Model of an ion on its second red and first blue sidebands: lowest level of a sector

A doublet (σz = ±1, σ₊ = σ₋† = |↑⟩⟨↓|) couples to an untruncated oscillator a. In units of a's quantum,
H = a†a + 0.25σz + 0.2(a²σ₊ + a†²σ₋) + 1.5(a†σ₊ + aσ₋).
Enclose the lowest energy E among the states that H connects to |0,↓⟩ (no quanta).

Bounds are rounded outwards (lower ones down, upper ones up). Gaps, misses and percentage errors come from the printed numbers.

a²σ₊ annihilates |0,↓⟩, and a†σ₊ and a†²σ₋ alternately generate |0,↓⟩, |1,↑⟩, |3,↓⟩, |4,↑⟩, |6,↓⟩, …. In this chain d(n) = ⟨n|H|n⟩ and β(n) = ⟨n−1|H|n⟩², counting sites from 0.
|3j,↓⟩: d(2j) = 3j − 0.25, β(2j) = 0.04(3j)(3j−1).
|3j+1,↑⟩: d(2j+1) = (3j+1) + 0.25 = 3j + 1.25, β(2j+1) = 2.25(3j+1).
Thus d = −0.25, 1.25, 2.75, 4.25, 5.75, 7.25, 8.75, 10.25, … and β = 0, 2.25, 0.24, 9, 1.2, 15.75, 2.88, 22.5, ….

For any weight q > 0, a link can lower the energy by at most qψ(n)² + (β/q)ψ(n−1)², by a completed square. So H ≥ diag R, with R(n) = d(n) − q(n) − β(n+1)/q(n+1) and q(0) = 0. The weights q(2j) = 3j and q(2j+1) = 0.9(3j+1) give
R(2j) = 3j − 0.25 − 3j − 2.5 = −2.75,
R(2j+1) = 3j + 1.25 − 0.9(3j+1) − 0.04(3j+2) = 0.18j + 0.27.
So R = −2.75, 0.27, −2.75, 0.45, −2.75, … and E ≥ R(0) = −2.75.

Now keep sites 0 to 5 exact. For the tail, q(2j) = 0.64(3j) and q(2j+1) = 0.9(3j+1) give
R(2j) = 3j − 0.25 − 0.64(3j) − 2.5 = 1.08j − 2.75,
R(2j+1) = 3j + 1.25 − 0.9(3j+1) − 0.0625(3j+2) = 0.1125j + 0.225.
Beyond site 5, R(n) ≥ R(6) = 0.49 ≥ x = −1.209, so there the pivots of H − x, eliminated inwards by p(n) = d(n) − x − β(n+1)/p(n+1), are at least q(n). From q(6) = 5.76, rounding down:
p(5): 8.459 − 2.88/5.76 → 7.959
p(4): 6.959 − 15.75/7.959 → 4.98
p(3): 5.459 − 1.2/4.98 → 5.218
p(2): 3.959 − 9/5.218 → 2.234
p(1): 2.459 − 0.24/2.234 → 2.351
p(0): 0.959 − 2.25/2.351 → 0.001
All are positive, so E ≥ −1.209. The state ψ = (50, −32, 7, −4, 1) has Σψ² = 3590 and Σdψ² = −625 + 1280 + 134.75 + 68 + 5.75 = 863.5, and the links subtract 2(1600√2.25 + 224√0.24 + 28√9 + 4√1.2) ≥ 5196.2, so ⟨H⟩ ≤ (863.5 − 5196.2)/3590 ≤ −1.206.

The coupling lowers the level by S = d(0) − E ≈ 0.957. Each row is a separate certificate, whose pivots keep more digits than the worked ones.
last site kept | lower (pivots) | upper (chain cut there) | gap/S | time
1 | −1.67 (tail) | −1.17 | 0.52 | 3 ms
2 | −1.224 | −1.194 | 0.031 | 3 ms
3 | −1.2078 | −1.2064 | 0.0015 | 2 ms
5 | −1.207468 | −1.207442 | 2.7e-5 | 3 ms
6 | −1.2074619 | −1.2074568 | 5.3e-6 | 3 ms
8 | −1.207460741 | −1.207460697 | 4.6e-8 | 3 ms
(tail): set by the least R further out.

The bound −2.75 misses by 161% of S, of which 57% is ⟨R⟩ − R(0) and 43% the dropped squares. Uncertified, ⟨a†a⟩ ≈ 0.345 and ⟨σz⟩ ≈ −0.423.

Second-order perturbation theory about site 0 gives −0.25 − 2.25/1.5 ≈ −1.750, which is too low by 57% of S. Fourth order adds (2.25/1.5²)(2.25/1.5 − 0.24/3) ≈ 1.420, and the sum, −0.330, is too high by 92% of S.

With the couplings scaled by λ, new round weights, and the miss and S taken from each row's upper bound:
λ | bound from the least R | E | its miss/S
0.25 | −0.4375 | [−0.3388, −0.3387] | 111%
0.5 | −0.875 | [−0.564, −0.563] | 100%
1.5 | −5.88 | [−2.05, −2.04] | 215%
2 | −11.50 | [−3.83, −3.82] | 215%
3 | −32.7 | [−12.8, −12.7] | 161%